Moment hierarchy for the spin-1/2 Heisenberg model on a six-coordinated trigonal net, J = (−1, 0.8, 0.6)

Spins 1/2 sit on an infinite six-coordinated trigonal net. Its 3D cell has three sites (A1 to A3), and A1(1,0,−1) is A1 shifted by (1,0,−1) cells. Each cell's nine bonds form three symmetry classes:
class 1, J₁ = −1: A1–A1(1,0,−1), A2–A2(0,1,−1), A3–A3(1,−1,0) (making chains)
class 2, J₂ = 0.8: A1–A2, A1–A3(−1,−1,−1), A2–A3 (making chains)
class 3, J₃ = 0.6: A1–A1(1,0,0), A2–A2(0,0,1), A3–A3(0,1,0) (making chains)
H = Σ J Sᵢ·Sⱼ counts each bond once, with ħ = 1. Bound the ground-state energy per site, e.

Bounds and proved ranges are rounded outwards (lower ends down, upper ends up), and a tiny safety margin can shift even round values. Gaps and percentages come from the printed numbers.

Let c₁, c₂, c₃ be the means of ⟨S·S⟩ over each class. Then e = −c₁ + 0.8 c₂ + 0.6 c₃. Adding angular momenta shows −c₁ ≥ −1/4 on a bond, 2c₂ + c₃ ≥ −5/4 on a three-arm star (A1, A2, A1(1,0,0), A3(−1,−1,−1)) and 2c₂ + 2c₃ ≥ −3/2 on a four-arm star (A1, A2, A1(1,0,0), A1(−1,0,0), A3(−1,−1,−1)). Multiplying by 1, 0.2 and 0.2 and summing gives e ≥ −0.8000.

Any state bounds e from above. These repeat a unit along the given cell vectors, perhaps with commuting or disjoint gates on top, so that interval arithmetic can evaluate them on the infinite lattice.
optimized unit | repeated by | e ≤
six unentangled spins | (1,−1,0) (0,1,1) (0,1,−1) | −0.6 + 10⁻⁶
six spins with 18 commuting gates exp(−iθSᶻSᶻ), one a bond, in local axes | (1,−1,0) (0,1,1) (0,1,−1) | −0.6584
one 12-site cluster | (1,0,1) (1,0,−1) (0,2,0) | −0.6364
one 12-site cluster joined by one 4-site, two 3-site and one 2-site gate | (1,0,1) (1,0,−1) (0,2,0) | −0.6515

The matrix ⟨P†Q⟩ over any list of operators is positive semidefinite in every state. A ground state averaged over symmetries keeps its energy, so entries can be equated under translations and 3 point operations, and many vanish or coincide by spin symmetries and time reversal. Optimizing over the remaining entries, or moments, is a semidefinite program, whose dual certificate is verified in interval arithmetic. The list is centred on A1, with 1 included, and reach is the sum of an operator's sites' distances from the centre, in bonds. For example, with A1, A1(1,0,−1), A2 as sites 0 to 2, the matrix's real part, summed over components, includes
P \ Q | S₀ | S₁ | S₂ | iS₀×S₁ | iS₀×S₂
S₀ | 3/4 | c₁ | c₂ | −c₁ | −c₂
S₁ | c₁ | 3/4 | ⟨S₁·S₂⟩ | c₁ | 0
S₂ | c₂ | ⟨S₁·S₂⟩ | 3/4 | 0 | c₂
iS₀×S₁ | −c₁ | c₁ | 0 | 3/8 − (1/2)c₁ | (1/2)⟨S₁·S₂⟩
iS₀×S₂ | −c₂ | 0 | c₂ | (1/2)⟨S₁·S₂⟩ | 3/8 − (1/2)c₂

rung | operators added (how many) | moments | e ≥ | relative gap to −0.6584 | uncertified c₁, c₂, c₃ | seconds
1 | Sᵢ to reach 1 (7) | 16 | −1.8001 | 173% | 0.75, −0.75, −0.75 | <0.1
2 | Sᵢ to reach 2 (33) | 174 | −1.8001 | 173% | 0.75, −0.75, −0.75 | <0.1
3 | Sᵢ·Sⱼ on bonds to reach 1 (6) | 174 | −0.8916 | 35% | 0.25, −0.48, −0.43 | <0.1
4 | Sᵢ×Sⱼ on bonds to reach 1 (6) | 174 | −0.7412 | 13% | 0.24, −0.37, −0.34 | <0.1
5 | rank-2 SᵢSⱼ on bonds to reach 1 (6) | 174 | −0.7412 | 13% | 0.24, −0.37, −0.34 | <0.1
6 | products of spins two steps apart to reach 2 (123) | 1227 | −0.7051 | 7.1% | 0.23, −0.36, −0.32 | 1
7 | three-spin products to reach 2 (60) | 1227 | −0.7041 | 6.9% | 0.23, −0.36, −0.32 | 2
8 | Sᵢ·Sⱼ on bonds to reach 4 (44); products of spins two steps apart to reach 3 (171) | 4107 | −0.7011 | 6.5% | 0.22, −0.36, −0.32 | 15
Rank 2 is the symmetric traceless part of the tensor product, and pairs two steps apart get all three products. Three-spin products live on connected triples, as Sᵢ(Sⱼ·Sₖ) and Sᵢ·(Sⱼ×Sₖ). The levels of a three-arm star require c₂ + 2c₃ ≥ −1.25, but rungs 1, 2 and 3 have −2.25, −2.25 and −1.34. Rung 4 has −1.05.

Starting from rung 7's −0.7041, each group of operators is either dropped or extended by one shell, and the extensions' gains were used to choose rung 8:
operators | e ≥ if dropped | next reach (how many) | moments | e ≥ if extended
Sᵢ | −0.7050 | not run | – | –
Sᵢ·Sⱼ on bonds | −0.7041 | 3 (36) | 2309 | −0.7028
Sᵢ×Sⱼ on bonds | −0.7041 | not run | – | –
rank-2 SᵢSⱼ on bonds | −0.7041 | not run | – | –
products of spins two steps apart | −0.7278 | 3 (171) | 2535 | −0.7020
three-spin products | −0.7051 | not run | – | –
Dropping products of spins two steps apart costs most, 0.0237 or 52% of that rung's gap. Of the extensions that were run, that of products of spins two steps apart gains most, 0.0021 or 4.6% of that rung's gap. Adding Sᵢ·Sⱼ on bonds gained 0.9085 at first, but none of that is lost by dropping them now.

Rung 8 raises the −0.8000 worked out above to −0.7011, with a separate certificate that isn't printed. So −0.7011 ≤ e ≤ −0.6584, which is 0.0584 to 0.1011 below the unentangled state's −0.6. Quantum Monte Carlo on 1536 sites at temperature 1/40 gives an uncertified −0.6655 ± 0.0001, 83% of the way from the lower bound to the upper. Minimizing and maximizing a mean under rung 7 and e ≤ −0.6584 bounds it too.
symmetry-averaged mean | rung 8, uncertified | best trial state | proved range
c₁ | 0.224 | 0.224 | ≥ 0.157
c₂ | −0.359 | −0.324 | −0.440 to −0.240
c₃ | −0.315 | −0.292 | −0.414 to −0.177
S·S on A1–A2(−1,0,0) (2 steps) | 0.231 | not run | ≥ 0.061
S·S on A1–A2(0,0,−1) (2 steps) | 0.231 | not run | ≥ 0.065
S·S on A1–A2(0,−1,0) (3 steps) | 0.245 | not run | ≥ −0.082
S·S on A1–A1(0,1,0) (3 steps) | −0.246 | not run | not run

At other values of the spin S, rung 7 and a state with commuting gates, its repeating unit and angles chosen afresh for each row, give these bounds, beside the rung's uncertified means, all divided by S²:
S | e/S² ≥ | e/S² ≤ | relative gap | c₁ | c₂ | c₃ | S·S on A1–A2(−1,0,0)
1 | −2.5852 | −2.5101 | 3.0% | 0.96 | −1.19 | −1.13 | 0.97
3/2 | −2.5175 | −2.4720 | 1.8% | 0.97 | −1.12 | −1.08 | 0.98
2 | −2.4858 | −2.4535 | 1.3% | 0.98 | −1.09 | −1.06 | 0.98
5/2 | −2.4675 | −2.4425 | 1.0% | 0.98 | −1.07 | −1.05 | 0.99
3 | −2.4557 | −2.4353 | 0.84% | 0.99 | −1.06 | −1.04 | 0.99